A particle in a wavy disc with the harmonics 4 and 5

A hard wall follows (1.5ρ cos t, ρ sin t), with ρ = 1 + 0.05 cos 4t + 0.05 cos 5t. Bound the lowest eigenvalue λ of the continuum −∇² inside.

Bounds, including those on the sums u and v, are rounded outwards (lower ones down, upper ones up). Percentages come from the printed bounds.

The area is 1.50375π, so Faber–Krahn gives λ ≥ 3.845. In polar coordinates, these two sums solve −∇²ψ = k²ψ exactly, for k = 2.02 and 2.08:

u = J₀(2.02r) + 0.02 J₁(2.02r) cos θ + 0.46 J₂(2.02r) cos 2θ − 0.26 J₃(2.02r) cos 3θ + 0.8 J₄(2.02r) cos 4θ + 2.9 J₅(2.02r) cos 5θ
v = J₀(2.08r) − 0.02 J₁(2.08r) cos θ + 0.43 J₂(2.08r) cos 2θ − 0.32 J₃(2.08r) cos 3θ + 0.62 J₄(2.08r) cos 4θ + 2.3 J₅(2.08r) cos 5θ

Along the part of the wall that symmetry doesn't repeat, with each term rounded to three decimals and left out if that gives zero:

t | r, θ | u on the wall | v on the wall
0° | 1.650, 0.0° | −0.351 + 0.004 + 0.219 − 0.095 + 0.143 + 0.192 = 0.112 | −0.370 − 0.003 + 0.201 − 0.121 + 0.120 + 0.171 = −0.002
15° | 1.528, 10.1° | −0.288 + 0.006 + 0.210 − 0.073 + 0.087 + 0.089 = 0.031 | −0.314 − 0.005 + 0.195 − 0.094 + 0.074 + 0.080 = −0.064
30° | 1.297, 21.1° | −0.106 + 0.009 + 0.157 − 0.028 + 0.007 − 0.018 = 0.021 | −0.141 − 0.008 + 0.150 − 0.037 + 0.006 − 0.017 = −0.047
45° | 1.166, 33.7° | 0.026 + 0.009 + 0.075 + 0.009 − 0.034 − 0.042 = 0.043 | −0.011 − 0.009 + 0.072 + 0.012 − 0.029 − 0.038 = −0.003
60° | 1.146, 49.1° | 0.048 + 0.007 − 0.027 + 0.040 − 0.044 − 0.017 = 0.007 | 0.011 − 0.007 − 0.026 + 0.053 − 0.037 − 0.015 = −0.021
75° | 1.117, 68.1° | 0.079 + 0.004 − 0.135 + 0.041 + 0.002 + 0.034 = 0.025 | 0.043 − 0.004 − 0.130 + 0.054 + 0.002 + 0.030 = −0.005
90° | 1.050, 90.0° | 0.155 − 0.174 + 0.034 = 0.015 | 0.119 − 0.169 + 0.029 = −0.021
105° | 1.017, 111.9° | 0.193 − 0.004 − 0.121 − 0.033 + 0.001 − 0.022 = 0.014 | 0.158 + 0.004 − 0.117 − 0.043 + 0.001 − 0.020 = −0.017
120° | 1.088, 130.9° | 0.111 − 0.007 − 0.026 − 0.035 − 0.036 + 0.013 = 0.020 | 0.075 + 0.007 − 0.025 − 0.047 − 0.031 + 0.012 = −0.009
135° | 1.256, 146.3° | −0.067 − 0.008 + 0.080 − 0.011 − 0.044 + 0.059 = 0.009 | −0.103 + 0.008 + 0.076 − 0.015 − 0.037 + 0.053 = −0.018
150° | 1.417, 158.9° | −0.210 − 0.007 + 0.164 + 0.033 + 0.009 + 0.027 = 0.016 | −0.242 + 0.007 + 0.155 + 0.043 + 0.008 + 0.024 = −0.005
165° | 1.490, 169.9° | −0.263 − 0.007 + 0.210 + 0.070 + 0.081 − 0.080 = 0.011 | −0.292 + 0.006 + 0.196 + 0.090 + 0.069 − 0.072 = −0.003
180° | 1.500, 180.0° | −0.270 − 0.007 + 0.224 + 0.082 + 0.109 − 0.130 = 0.008 | −0.298 + 0.006 + 0.209 + 0.106 + 0.092 − 0.117 = −0.002

A fine grid with a bound on the second derivative proves u ≥ 0.0061 and v ≤ −0.0017 on the whole wall. As v(0) = 1, a nodal domain of v lies inside, so λ ≤ 2.08² = 4.3264. If u were negative somewhere inside, that nodal domain would have the level 2.02², and so by Faber–Krahn an area of at least 1.417π. For r ≤ 0.3, |Jₘ(x)| ≤ (x/2)ᵐ/m! gives u ≥ J₀(0.606) − 0.029 > 0. The remaining area 1.41375π is too small. So u is positive, and by Barta λ ≥ 2.02² = 4.0804. Linear programs for the coefficients, which must leave a margin for the gaps in the grid, give:

highest order | lower | upper | gap/upper | time
0 | 2.12 | 5.61 | 62% | 0.3 s
1 | 2.32 | 5.26 | 56% | 0.3 s
2 | 3.65 | 4.78 | 24% | 0.4 s
4 | 3.86 | 4.56 | 15% | 0.6 s
7 | 4.13 | 4.30 | 4.0% | 0.9 s
11 | 4.186 | 4.235 | 1.2% | 1.3 s
17 | 4.200 | 4.221 | 0.50% | 1.9 s

The best lower bound, 4.200, beats Faber–Krahn by 9.2%.